Closed-form bounds for a C₂₃H₁₇ radical with four hexagons in the Hubbard model

The molecule is C₂₃H₁₇, with the SMILES [CH2]c1ccc(C=Cc2cc3ccccc3c3ccccc23)cc1. Its 23 carbons, numbered in that order, have one π orbital each, and the 26 bonds are 1–2–…–21, 22–23, 2–23, 5–22, 8–21, 10–15 and 16–21. The Hamiltonian is H = −t Σ hᵢⱼ + U Σ nᵢ↑nᵢ↓, where hᵢⱼ = Σσ (c†ᵢσ cⱼσ + h.c.) hops along a bond. Here t = 1 and U = 6, so energies are in units of t.

We bracket E₀, the lowest energy of this finite lattice model with 23 π electrons, from the bond graph and its spectrum. Working figures are rounded, while bounds come from interval arithmetic.

Bounds are rounded outwards (lower ones down, upper ones up), and working figures to the nearest. Gaps and percentages come from the printed bounds, and a percentage after “at least” is rounded down.

The graph is bipartite, with the 12 atoms 1, 3, 5, 7, 9, 11, 13, 15, 17, 19, 21 and 23 on one sublattice and 11 on the other, so by Lieb's theorem the ground state has spin 1/2. Its adjacency matrix A has one zero eigenvalue, and the others are ±x, where y = x² solves y¹¹ − 26y¹⁰ + 289y⁹ − … − 231 = 0. So x = 2.47829, 2.20095, 1.96488, 1.77685, 1.49434, 1.31072, 1.17269, 1, 0.91910, 0.75993 and 0.49749. Dropping the repulsion gives E₀ ≥ −2Σx ≥ −31.151.

At half filling the repulsion equals 3Σ(nᵢ − 1)². Give each atom all of its repulsion and half of each hop. Its d neighbours act as one orbital with hopping √d/2, so that star's lowest energy is 1.5 − √(2.25 + d). With one of degree 1, 15 of degree 2 and seven of degree 3, E₀ ≥ −0.3028 − 15×0.5616 − 7×0.7913 = −14.2659.

Langer and Mattis's bound splits H − 34.5 by spin, into two copies of Tσ + 1.5Σsᵢ(nᵢσ − ½), where Tσ is one spin's hopping and sᵢ = 2nᵢ,−σ − 1 = ±1 is conserved. With s the diagonal matrix of those signs, each is at least −½tr√(A² + 2.25 − 1.5(As + sA)). Changing sign on one sublattice reverses only the last term, so by concavity it can be dropped:
E₀ ≥ 34.5 − tr√(A² + 2.25) ≈ 34.5 − 2(2.8969 + 2.6635 + 2.4720 + 2.3253 + 2.1173 + 1.9920 + 1.9040 + 1.8028 + 1.7592 + 1.6815 + 1.5803) − 1.5 = −13.3896, and the certified bound is E₀ ≥ −13.390.

For upper bounds, let the two spins fill the negative levels of −A with opposite staggered potentials ±Δ. At Δ = 2.6, with ω = √(x² + Δ²), each eigenvalue ±x contributes −x²/ω to the hopping energy and Δ/ω to the total staggered moment.

x | eigenvalues | ω | x²/ω | Δ/ω
2.47829 | 2 | 3.59192 | 1.70993 | 0.72385
2.20095 | 2 | 3.40649 | 1.42204 | 0.76325
1.96488 | 2 | 3.25895 | 1.18466 | 0.79780
1.77685 | 2 | 3.14916 | 1.00255 | 0.82562
1.49434 | 2 | 2.99884 | 0.74464 | 0.86700
1.31072 | 2 | 2.91170 | 0.59003 | 0.89295
1.17269 | 2 | 2.85223 | 0.48215 | 0.91157
1.00000 | 2 | 2.78568 | 0.35898 | 0.93334
0.91910 | 2 | 2.75767 | 0.30633 | 0.94282
0.75993 | 2 | 2.70878 | 0.21319 | 0.95984
0.49749 | 2 | 2.64717 | 0.09349 | 0.98218
0.00000 | 1 | 2.60000 | 0.00000 | 1.00000

The hopping energy is −16.21598, and the moment per atom is m = 0.878280. Each atom's double occupancy is (1 − mᵢ²)/4, and uneven moments only lower the total, so this spin-density wave's repulsion is at most 34.5(1 − m²) ≈ 7.88754, and E₀ ≤ −8.328. A self-consistent unrestricted determinant reaches −8.351, with |n↑ − n↓| = 0.95 (1), 0.89 (3, 4, 6, 7, 9, 11, 12, 13, 14, 17, 18, 19, 20, 22, 23) and 0.84 (2, 5, 8, 10, 15, 16, 21) on the atoms in brackets.

A product of singlets puts the six-electron ground state on the hexagons {2, 3, 4, 5, 22, 23}, {10, 11, 12, 13, 14, 15} and {16, 17, 18, 19, 20, 21} (at most −2.6485 each) and the two-electron one on 6–7 and 8–9 (3 − √13 = −0.6056 each), and leaves one electron on atom 1. The other six bonds average to zero, so E₀ ≤ −9.156.

With the product of singlets, −13.390 ≤ E₀ ≤ −9.156, a gap of 46% of that state's binding energy from separate atoms. A matrix-product state of bond dimension 200 reaches −10.598, so at least 34% of that gap is on the upper side. Redoing the closed-form constructions at other U gives:

U | E₀ ≥ | ≤ spin-density wave | ≤ product of singlets | gap to the best of these
0.5 | −28.551 | −28.280 | −25.356 | 0.96%
1 | −26.240 | −25.418 | −22.926 | 3.2%
2 | −22.383 | −19.770 | −18.700 | 13%
4 | −16.934 | −11.952 | −12.662 | 34%
8 | −10.963 | −6.353 | −7.088 | 55%
16 | −6.164 | −3.230 | −3.673 | 68%